An electron in a disc with a magnetic field: local-energy bounds

In effective atomic units, H = ½(−i∇ + A)² acts in the 2D continuum region r < 2, with ψ = 0 at r = 2. The vector potential A_φ = 0.25r describes a uniform field B = 0.5. States go as e^(imφ). Bound E, the lowest level with m = −2, from both sides. Levels are counted within that sector.

Bounds, including intermediate ones, are rounded outwards (lower ones down, upper ones up). Gaps and shortfalls come from the printed numbers.

Here ½(m/r + A_φ)² = 2/r² − 0.5 + 0.03125r². Since −0.5 + 0.03125r² ≥ −0.5, and the lowest level without it is at least 3.296, E ≥ 2.796.

Put r = 2x and write the radial function as r² f(x). On 0 < x < 1,
  Hf = [−x f″ − 5f′ − (4x − x³)f]/(8x).
The boundary condition is f(1) = 0. If f > 0 inside, E lies between the extremes of the local energy e = Hf/f (Barta). For e to stay finite, f needs f′(0) = 0 and f″(1) = −5f′(1).

Degree 3 allows:
  f = (1 − x)(3 + 3x − 4x²) = 3 − 7x² + 4x³,
  f′ = −14x + 12x²,
  f″ = −14 + 24x,
  8x·Hf = 72x − 84x² + 31x³ − 16x⁴ − 7x⁵ + 4x⁶,
  e = (72 − 12x + 19x² + 3x³ − 4x⁴)/(24 + 24x − 32x²).
Expand both polynomials in x^j(1 − x)^(4 − j):
j | numerator | denominator | ratio
0 | 72 | 24 | 3.00
1 | 276 | 120 | 2.30
2 | 415 | 184 | 2.26
3 | 293 | 104 | 2.82
4 | 78 | 16 | 4.88
The denominators are positive, so f has no other zero and e is a weighted mean of the ratios. Rows 2 and 4, rounded outwards, prove 2.25 ≤ E ≤ 4.88.

Degree 8 does better:
  f = (1 − x)(77 + 77x − 95x² − 93x³ + 41x⁴ + 81x⁵ − 59x⁶ + 11x⁷) = 77 − 172x² + 2x³ + 134x⁴ + 40x⁵ − 140x⁶ + 70x⁷ − 11x⁸,
  f′ = −344x + 6x² + 536x³ + 200x⁴ − 840x⁵ + 490x⁶ − 88x⁷,
  f″ = −344 + 12x + 1608x² + 800x³ − 4200x⁴ + 2940x⁵ − 616x⁶,
  8x·Hf = 1756x − 42x² − 3523x³ − 1808x⁴ + 7692x⁵ − 5548x⁶ + 1750x⁷ − 240x⁸ − 96x⁹ + 70x¹⁰ − 11x¹¹,
  e = (1756 + 1714x − 1809x² − 3617x³ + 4075x⁴ − 1473x⁵ + 277x⁶ + 37x⁷ − 59x⁸ + 11x⁹)/(616 + 616x − 760x² − 744x³ + 328x⁴ + 648x⁵ − 472x⁶ + 88x⁷).
Expand both polynomials in x^j(1 − x)^(9 − j):
j | numerator | denominator | ratio
0 | 1756 | 616 | 2.85065
1 | 17518 | 6160 | 2.84383
2 | 75119 | 26344 | 2.85147
3 | 179216 | 62928 | 2.84795
4 | 261624 | 92016 | 2.84324
5 | 242568 | 85264 | 2.84491
6 | 142968 | 50160 | 2.85024
7 | 51744 | 18144 | 2.85185
8 | 10480 | 3680 | 2.84783
9 | 912 | 320 | 2.85000
Rows 4 and 7, rounded outwards, prove 2.84324 ≤ E ≤ 2.85186. Subdivision sharpens that to 2.84664 ≤ E ≤ 2.85065, with e least near x = 0.47.

The next level in the sector is Δ ≈ 5.55 higher. Polynomials fitted to flatten e about a numerical solution's energy, checked exactly, give:
degree | lower | upper | gap/Δ | seconds
5 | 2.75 | 2.94 | 0.034 | 0.008
7 | 2.8438 | 2.8517 | 0.0014 | 0.01
9 | 2.84779 | 2.84798 | 3.4e-5 | 0.02
11 | 2.8478831 | 2.8478859 | 5.0e-7 | 0.02

At E ≈ 2.848 the eigenfunction's series begins 1 − 2.23x² + 1.90x⁴, and f/77 begins 1 − 2.23x² + 0.0260x³ + 1.74x⁴ + 0.519x⁵. The printed f of degree 8 has ⟨r⟩ ≈ 1.243, against 1.243 for the eigenfunction (both uncertified). Its bounds are 7.2e-4 Δ apart, while its mean energy is only 2.8e-8 Δ above E (from unrounded values). The comparison bound falls short of the best upper bound by 0.0093 Δ (potential's minimum).

Local-energy bounds on the lowest level at five values of m:
m | lower | upper
1 | 2.1267 | 2.1268
0 | 0.7499 | 0.7501
−1 | 1.6267 | 1.6268
−2 | 2.8478 | 2.8479
−3 | 4.3962 | 4.3963
So E lies above the lowest levels of m = 1, 0 and −1, and below every level of m = −3.